One electron on the bare nuclei of C₅H₇F (SMILES C=CC1(F)CC1)

The 13 nuclei of C₅H₇F are fixed by this idealized Z-matrix, in bohr and degrees:
C1
C2 C1 2.55
C3 C2 2.75 C1 126
F4 C3 2.6 C2 116 C1 80
C5 C3 2.85 C2 120 C1 −70
C6 C5 2.85 C3 60 C2 −110
H7 C1 2.05 C2 121 C3 180
H8 C1 2.05 C2 121 C3 0
H9 C2 2.05 C1 118 H7 0
H10 C5 2.05 C3 117 C6 −110
H11 C5 2.05 C3 119 C6 110
H12 C6 2.05 C3 119 C5 −105
H13 C6 2.05 C3 117 C5 110
One nonrelativistic electron in ℝ³ has H = −½Δ − Σ Zᵢ/rᵢ in atomic units. We enclose the deepest levels of this ion, C₅H₇F⁴⁵⁺.

Bounds are rounded outwards (lower ones down, upper ones up). Percentages come from the printed numbers.

Near a nucleus Z, the other 12 attract by Φ + U₁ + U₂ + …, where the multipole Uₗ has the angular mean square (Mₗrˡ)²/(2l+1), so M₁ is the field. Its 1s level should be near e = −Z²/2 − Φ. Distances are shown rounded, but all sums use them unrounded.
C1: Φ = 6/2.55 + 6/4.72 + 9/6.09 + 6/6.25 + 6/7.11 + 2×1/2.05 + 1/3.95 + 1/7.62 + 1/6.12 + 1/7.54 + 1/8.82 ≈ 8.675, so e ≈ −26.675. The fields, 0.92 from C2, 0.27 from C3, 0.24 from F4, 0.24 from H7 and 8 more, combine to M₁ = 1.47; M₂ = 0.464 and M₃ = 0.211.
C2: Φ = 6/2.55 + 6/2.75 + 9/4.54 + 6/4.85 + 6/4.86 + 2×1/4.01 + 1/2.05 + 1/6.50 + 1/5.25 + 1/5.27 + 1/6.51 ≈ 10.664, so e ≈ −28.664. The fields, 0.92 from C1, 0.79 from C3, 0.44 from F4, 0.26 from C5 and 8 more, combine to M₁ = 1.15; M₂ = 0.543 and M₃ = 0.259.
C3: Φ = 6/4.72 + 6/2.75 + 9/2.6 + 2×6/2.85 + 1/6.57 + 1/5.24 + 1/4.09 + 2×1/4.20 + 2×1/4.24 ≈ 12.660, so e ≈ −30.660. The fields, 1.3 from F4, 0.79 from C2, 0.74 from C5, 0.74 from C6 and 8 more, combine to M₁ = 0.292; M₂ = 0.491 and M₃ = 0.364.
F4: Φ = 6/6.09 + 6/4.54 + 6/2.6 + 6/4.65 + 6/4.51 + 1/7.92 + 1/6.24 + 1/5.77 + 1/5.000 + 1/6.40 + 1/6.26 + 1/4.77 ≈ 8.423, so e ≈ −48.923. The fields, 0.89 from C3, 0.30 from C6, 0.29 from C2, 0.28 from C5 and 8 more, combine to M₁ = 1.85; M₂ = 0.455 and M₃ = 0.137.
C5: Φ = 6/6.25 + 6/4.85 + 2×6/2.85 + 9/4.65 + 1/8.12 + 1/6.23 + 1/6.19 + 2×1/2.05 + 1/4.18 + 1/4.25 ≈ 10.239, so e ≈ −28.239. The fields, 0.74 from C3, 0.74 from C6, 0.42 from F4, 0.26 from C2 and 8 more, combine to M₁ = 1.71; M₂ = 0.356 and M₃ = 0.191.
C6: Φ = 6/7.11 + 6/4.86 + 2×6/2.85 + 9/4.51 + 1/8.75 + 1/7.78 + 1/5.33 + 1/4.25 + 1/4.26 + 2×1/2.05 ≈ 10.162, so e ≈ −28.162. The fields, 0.74 from C3, 0.74 from C5, 0.44 from F4, 0.25 from C2 and 8 more, combine to M₁ = 1.74; M₂ = 0.359 and M₃ = 0.191.

Cutting space into disjoint balls and their exterior, with Neumann conditions, lowers every level. For a nucleus alone in a ball of radius d, the slopes of hydrogen's regular s and p solutions at Zd give floors, in units of Z²: F (d = 1.1) has its first two levels above −0.501×81 and −0.142×81; C (d = 0.8) has its first two levels above −0.509×36 and −0.193×36; H (d = 0.6) has no level under −2.557. In C3's ball the others attract by at most Σ Z/(distance − 0.8) ≈ 6/3.92 + 6/1.95 + 9/1.8 + 2×6/2.05 + 1/5.77 + 1/4.44 + 1/3.29 + 2×1/3.40 + 2×1/3.44, which rounds up to 17.4. The exterior's potential is harmonic, so it is lowest on some ball's surface. For each ball, here are that attraction, the floors under its first two levels, and the floor under the potential on its surface.
ball | others | first | second | surface
C1 | 11.3 | −29.7 | −18.3 | −18.8
C2 | 14.1 | −32.5 | −21.1 | −21.6
C3 | 17.4 | −35.8 | −24.4 | −24.9
F4 | 11.9 | −52.5 | −23.5 | −20.1
C5 | 13.5 | −31.9 | −20.5 | −21.0
C6 | 13.4 | −31.8 | −20.4 | −20.9
H9 (the worst H) | 12.9 | −15.5 | – | −14.6
So at most 6 levels lie under ρ = −24.9, set by C3's surface, and the ground energy is at least −52.5, against −1058 for the united atom.

With that count, Temple's lower bound lies about σ²/(−24.9 − e) under the energy of a trial function with variance σ². A plain 1s has σ² ≈ M₁²/Z² + 9M₂²/2Z⁴ + 45M₃²/Z⁶. The factor 1 + Σ Uₗ(1/(lZ²) + r/((l+1)Z)), over l ≤ L, cancels those multipoles and gains about 9M₁²/4Z⁴ + 15M₂²/2Z⁶ + 525M₃²/8Z⁸.
C1: σ² ≈ 1.47²/36 + 0.464²/288 + 0.211²/1037 ≈ 0.061, and with every remainder bounded it is at most 0.062, costing 0.062/1.78 = 0.035. Polarizing gains 0.0038 + 3.5×10⁻⁵ + 1.7×10⁻⁶, and leaves σ² ≤ 0.0014, 0.00022, 0.00015 for L = 1, 2, 3.
C2: σ² ≈ 1.15²/36 + 0.543²/288 + 0.259²/1037 ≈ 0.038, and with every remainder bounded it is at most 0.038, costing 0.038/3.76 = 0.010. Polarizing gains 0.0023 + 4.7×10⁻⁵ + 2.6×10⁻⁶, and leaves σ² ≤ 0.0013, 0.00015, 6.0×10⁻⁵ for L = 1, 2, 3.
C3: σ² ≈ 0.292²/36 + 0.491²/288 + 0.364²/1037 ≈ 0.0033, and with every remainder bounded it is at most 0.0035, costing 0.0035/5.76 = 0.00061. Polarizing gains 0.00015 + 3.9×10⁻⁵ + 5.2×10⁻⁶, and leaves σ² ≤ 0.0011, 0.00016, 8.4×10⁻⁶ for L = 1, 2, 3.
F4: σ² ≈ 1.85²/81 + 0.455²/1458 + 0.137²/11810 ≈ 0.042, and with every remainder bounded it is at most 0.043, costing 0.043/24.0 = 0.0018. Polarizing gains 0.0012 + 2.9×10⁻⁶ + 2.9×10⁻⁸, and leaves σ² ≤ 0.00021, 1.3×10⁻⁵, 1.1×10⁻⁵ for L = 1, 2, 3.
C5: σ² ≈ 1.71²/36 + 0.356²/288 + 0.191²/1037 ≈ 0.082, and with every remainder bounded it is at most 0.083, costing 0.083/3.34 = 0.025. Polarizing gains 0.0051 + 2.0×10⁻⁵ + 1.4×10⁻⁶, and leaves σ² ≤ 0.0011, 0.00028, 0.00024 for L = 1, 2, 3.
C6: σ² ≈ 1.74²/36 + 0.359²/288 + 0.191²/1037 ≈ 0.085, and with every remainder bounded it is at most 0.086, costing 0.086/3.26 = 0.026. Polarizing gains 0.0053 + 2.1×10⁻⁵ + 1.4×10⁻⁶, and leaves σ² ≤ 0.0012, 0.00030, 0.00025 for L = 1, 2, 3.

Lehmann's method treats the 6 functions together: if (H−λ)(H−ρ) is negative on the span of m of them, m levels lie between λ and ρ. Terms between sites are bounded by Cauchy–Schwarz. This and Ritz's upper bounds take 0.8 s of interval arithmetic. The table has each level's enclosure without polarization, its widths before rounding as L grows, and the best enclosure.
level | near | L=0 | widths at L=1, 2, 3 | best | width/Φ
1 | F4 | [−48.9247, −48.9228] | 8×10⁻⁶, 5×10⁻⁷, 4×10⁻⁷ | [−48.9240627, −48.9240622] | 6×10⁻⁶%
2 | C3 | [−30.66031, −30.65971] | 0.0002, 3×10⁻⁵, 2×10⁻⁶ | [−30.659910, −30.659907] | 2×10⁻⁵%
3 | C2 | [−28.674, −28.663] | 0.0003, 4×10⁻⁵, 2×10⁻⁵ | [−28.66592, −28.66590] | 0.0002%
4 | C5 | [−28.264, −28.238] | 0.0003, 8×10⁻⁵, 7×10⁻⁵ | [−28.24381, −28.24373] | 0.0008%
5 | C6 | [−28.189, −28.162] | 0.0003, 9×10⁻⁵, 7×10⁻⁵ | [−28.16786, −28.16777] | 0.0009%
6 | C1 | [−26.710, −26.674] | 0.0007, 0.0001, 8×10⁻⁵ | [−26.67846, −26.67837] | 0.001%

The C levels spread over at least 3.98, from C3 up to C1. To more digits C6's e is in [−28.1624652, −28.1624651], so level 5 lies between 0.00530 and 0.00540 below it. The balls' −52.5 was 7.3% too low.